The three lowest ¹Pᵉ levels of Li⁺, with the repulsion screened at κ = 0.6

Two electrons move in continuous space around a fixed nucleus of charge 3. In atomic units,
H = p₁²/2 + p₂²/2 − 3/r₁ − 3/r₂ + exp(−0.6r₁₂)/r₁₂.
The ¹Pᵉ sector has L = 1, even parity and symmetry in the positions of 1 and 2. It has no s orbitals, so its continuum starts at E∞ = −1.125, the 2p energy of Li²⁺. Enclose its lowest levels E₁ ≤ E₂ ≤ E₃, relative to the binding energies Bₖ = E∞ − Eₖ, taking the bound on E₄ from a homotopy.

Bounds and the final ranges are rounded outwards (lower ends down, upper ends up), but Ritz values along the path to the nearest. Gaps, shortfalls and margins come from the printed numbers, unless stated otherwise.

The start. Dropping exp(−0.6r₁₂)/r₁₂ leaves the hydrogenic H(0), whose lowest ¹Pᵉ levels are at least −1.6250 (2p3p), −1.4063 (2p4p), −1.3050 (2p5p), −1.2500 (2p6p), −1.2169 (2p7p), −1.1954 (2p8p), −1.1806 (2p9p), −1.1700 (2p10p), −1.1622 (2p11p) and −1.1563 (2p12p).

The homotopy. H(t) = H(0) + t × exp(−0.6r₁₂)/r₁₂ increases with t, so a lower bound on a level holds for all later t. Each step picks a t at which level j is still under the known bound ρ on level j + 1, and bounds level j by Temple's inequality, Eⱼ ≥ ⟨H⟩ − σ²/(ρ − ⟨H⟩), for a function of 107 terms with variance σ². It starts from H(0)'s level 5, and rounds each bound down:
t | known | ⟨H(t)⟩ | σ² | new
1 | E₅ ≥ −1.2169 | −1.24708 | 5.28e-7 | E₄ ≥ −1.2471
So the index falls from 5 to 4, and that level's Ritz value at t = 1 is −1.2471.

The lowest Ritz values along the path, in the homotopy's space of 107 terms:
t | E₁ | E₂ | E₃ | E₄
0 | −1.6250 | −1.4063 | −1.3050 | −1.2500
0.25 | −1.6181 | −1.4036 | −1.3037 | −1.2492
0.5 | −1.6115 | −1.4010 | −1.3024 | −1.2485
0.75 | −1.6052 | −1.3985 | −1.3011 | −1.2478
1 | −1.5990 | −1.3961 | −1.2999 | −1.2471

Temple and Lehmann. Take the bound on E₄ as ρ = −1.2471. No level lies between E₃ and ρ, so (H − E₃)(H + 1.2471) ≥ 0. Any ψ with ⟨H⟩ < −1.2471 and variance σ² then gives E₃ ≥ ⟨H⟩ − σ²/(−1.2471 − ⟨H⟩). Temple's bound uses the third Rayleigh–Ritz function, and Lehmann's the function that maximizes the right-hand side, among
ψ = AP(Ω) exp(−1.5r₁ − 0.68r₂) + AP(Ω − 2) exp(−2.2r₁ − 2.2r₂) + (1 ↔ 2),
where wⱼ = xⱼ + iyⱼ, A = w₁z₂ − z₁w₂, and each P(n) is any polynomial of degree n in r₁, r₂, r₁₂ (absent for n < 0). The table gives the Ritz upper bound, that function's variance, the two lower bounds, and the gap from Lehmann to Ritz.
Ω | terms | Ritz | σ² | Temple | Lehmann | gap/B₃ | seconds
1 | 4 | −0.50 | 0.380 | – | – | – | 0.05
2 | 10 | −1.14 | 0.179 | – | – | – | 0.07
3 | 21 | −1.2945 | 0.00688 | −1.44 | −1.318 | 0.13 | 0.2
4 | 38 | −1.29973 | 2.97e-4 | −1.3054 | −1.30006 | 0.0019 | 0.4
5 | 63 | −1.299914 | 1.43e-5 | −1.30019 | −1.299931 | 9.7e-5 | 0.8
6 | 97 | −1.2999191 | 2.17e-7 | −1.2999233 | −1.2999205 | 8.0e-6 | 2
7 | 142 | −1.29991917 | 2.28e-8 | −1.29991961 | −1.29991936 | 1.1e-6 | 3
Up to Ω = 2 the Ritz value exceeds −1.2471, so no lower bound is given. At Ω = 3, by the unrounded values, Lehmann gives up about 0.0027 in ⟨H⟩ to cut σ² from 0.00688 to 0.00115. Interval arithmetic certifies −1.29991936 ≤ E₃ ≤ −1.29991917, and the upper bound gives the scale B₃ ≈ 0.1749.

A certificate of 10 terms:
ψ = (1 + 2.091r₁₂ + 5.174r₂² − 0.08925r₂r₁₂ − 0.3015r₁₂² − 1.757r₂³ + 0.02205r₁₂³ + 0.1313r₂⁴ − 0.0006072r₂r₁₂³) A exp(−1.5r₁ − 0.68r₂) + (−2.627r₂r₁₂) A exp(−2.2r₁ − 2.2r₂) + (1 ↔ 2)
has ⟨H⟩ ≈ −1.299225 and σ² ≈ 5.94e-5. Subtracting 5.94e-5/0.052125 gives E₃ ≥ −1.30037, which is 0.0026 B₃ short of the upper bound. Refitting without each term in turn, with unrounded coefficients, multiplies the shortfall by 1.2, 4.2, 140, 1.1, 1.8, 190, 1.3, 210, 1.1, 1.4.

Uncertified moments of three trial functions for E₃, where a cusp is the mean logarithmic slope of ψ/A at contact:
function | Ritz, Ω = 3 | Lehmann, Ω = 3 | Ritz, Ω = 7
⟨r₁⟩ = ⟨r₂⟩ | 6.199 | 5.915 | 7.096
⟨r₁₂⟩ | 10.93 | 10.38 | 12.67
⟨1/r₁₂⟩ | 0.1199 | 0.1319 | 0.1001
cusp in r₁ (Kato's value: −1.5) | −1.597 | −1.516 | −1.500

Level 2. The lower bound on E₃, rounded down, now serves as ρ = −1.3, with
ψ = AP(Ω) exp(−1.5r₁ − 0.85r₂) + AP(Ω − 2) exp(−2.2r₁ − 2.2r₂) + (1 ↔ 2).
Ω | terms | Ritz | σ² | Temple | Lehmann | gap/B₂ | seconds
1 | 4 | −1.23 | 0.202 | – | – | – | 0.05
2 | 10 | −1.389 | 0.00742 | −1.473 | −1.417 | 0.10 | 0.07
3 | 21 | −1.39593 | 2.19e-4 | −1.3983 | −1.39620 | 0.0010 | 0.2
4 | 38 | −1.396065 | 1.21e-5 | −1.39620 | −1.396079 | 5.2e-5 | 0.4
5 | 63 | −1.39606882 | 1.37e-7 | −1.3960703 | −1.39606975 | 3.4e-6 | 0.9
6 | 97 | −1.39606884 | 3.41e-8 | −1.39606920 | −1.39606902 | 6.6e-7 | 2
Up to Ω = 1 the Ritz value exceeds −1.3, so no lower bound is given. At Ω = 2, by the unrounded values, Lehmann gives up about 0.0037 in ⟨H⟩ to cut σ² from 0.00742 to 0.00263. So −1.39606902 ≤ E₂ ≤ −1.39606884, and the upper bound gives the scale B₂ ≈ 0.2711.

A certificate of 9 terms:
ψ = (r₁ + 3.65r₁₂ + 7.71r₂² − 0.465r₁r₂ + 0.348r₁r₁₂ − 0.508r₁₂² − 1.34r₂³ + 0.0201r₁₂³ − 0.0447r₂⁴) A exp(−1.5r₁ − 0.85r₂) + (1 ↔ 2)
has ⟨H⟩ ≈ −1.395826 and σ² ≈ 5.46e-5. Subtracting 5.46e-5/0.095826 gives E₂ ≥ −1.39640, which is 0.0012 B₂ short of the upper bound. Refitted without each term in turn, the shortfall grows by factors of 1.3, 4.1, 32, 1.4, 1.3, 1.9, 9.1, 1.2, 2.4.

What mattered for E₂. With the space at Ω = 5 restricted in one way at a time, the unrounded bounds lie this far from the unrounded Ritz value at Ω = 6, in units of B₂:
restriction | terms | Ritz above | Lehmann below
full space | 63 | 7.6e-8 | 3.3e-6
without exp(−2.2r₁ − 2.2r₂) | 56 | 1.8e-7 | 7.9e-6
no r₁₂ in P | 25 | 3.5e-4 | 0.0060
even powers of r₁₂ in P | 39 | 4.5e-5 | 0.0022
P linear in r₁₂ | 42 | 1.3e-5 | 5.9e-4
P quadratic in r₁₂ | 53 | 6.6e-7 | 4.2e-5

Level 1. The lower bound on E₂, rounded down, now serves as ρ = −1.397, with
ψ = AP(Ω) exp(−1.5r₁ − 1.1r₂) + AP(Ω − 2) exp(−2.2r₁ − 2.2r₂) + (1 ↔ 2).
Ω | terms | Ritz | σ² | Temple | Lehmann | gap/B₁ | seconds
0 | 1 | −1.484 | 0.161 | −3.4 | −3.4 | 4.0 | 0.03
1 | 4 | −1.59577 | 0.0056115 | −1.625 | −1.6054 | 0.020 | 0.05
2 | 10 | −1.599018 | 6.99e-5 | −1.59937 | −1.59914 | 2.6e-4 | 0.07
3 | 21 | −1.59904764 | 4.72e-6 | −1.599072 | −1.5990556 | 1.7e-5 | 0.2
4 | 38 | −1.59904840 | 1.93e-7 | −1.59904936 | −1.59904900 | 1.3e-6 | 0.4
So −1.59904900 ≤ E₁ ≤ −1.59904840, and the upper bound gives the scale B₁ ≈ 0.4740.

A certificate of 8 terms:
ψ = (1 − 0.28r₂ + 0.123r₁ + 0.0539r₂² − 0.0222r₁r₂ + 0.00615r₂r₁₂ − 0.00319r₁₂² + 0.00109r₁r₂r₁₂) A exp(−1.5r₁ − 1.1r₂) + (1 ↔ 2)
has ⟨H⟩ ≈ −1.599010 and σ² ≈ 3.01e-5. Subtracting 3.01e-5/0.20201 gives E₁ ≥ −1.59916, which is 2.4e-4 B₁ short of the upper bound. Refitted without each term in turn, the shortfall grows by factors of 3.3, 3.7, 2.6, 15, 2.9, 8.4, 4.6, 2.6.

Where the slack in E₁ is. By quadrature, each range of the larger distance holds these shares of the Ritz function's probability and variance:
max(r₁, r₂) | probability at Ω = 3 | σ² at Ω = 2 | σ² at Ω = 3
below 0.7 | < 0.1% | 2.1% | 4.4%
0.7 to 2 | 0.8% | 44.4% | 55.4%
2 to 5 | 65.4% | 36.2% | 30.6%
5 to 10 | 33.7% | 16.3% | 8.5%
above 10 | 0.1% | 1.0% | 1.1%

What the starting level buys:
start at t = 0 | steps in t | E₄ ≥ | margin over E₃'s upper bound, in B₃
E₄ ≥ −1.25 | none | −1.25 | 0.29
E₅ ≥ −1.2169 | 1 | −1.2471 | 0.30
E₆ ≥ −1.1954 | 1, 1 | −1.2471 | 0.30
E₇ ≥ −1.1806 | 1, 1, 1 | −1.2471 | 0.30
E₈ ≥ −1.17 | 1, 1, 1, 1 | −1.2471 | 0.30
E₉ ≥ −1.1622 | 1, 1, 1, 1, 1 | −1.2471 | 0.30
E₁₀ ≥ −1.1563 | 1, 1, 1, 1, 1, 1 | −1.2471 | 0.30

What follows. One unit of energy is about 27.211 eV, and the approximate values come from the lower ends. The last 2 columns show how far each lower bound falls short of the best upper one, divided by that level's scale.
k | Bₖ | ≈ Bₖ in eV | H(0) | Lehmann
1 | 0.47404840 to 0.47404900 | 12.9 | 0.055 | 1.3e-6
2 | 0.27106884 to 0.27106902 | 7.38 | 0.038 | 6.6e-7
3 | 0.17491917 to 0.17491936 | 4.76 | 0.029 | 1.1e-6
The fourth ¹Pᵉ level is bound by at most 0.13.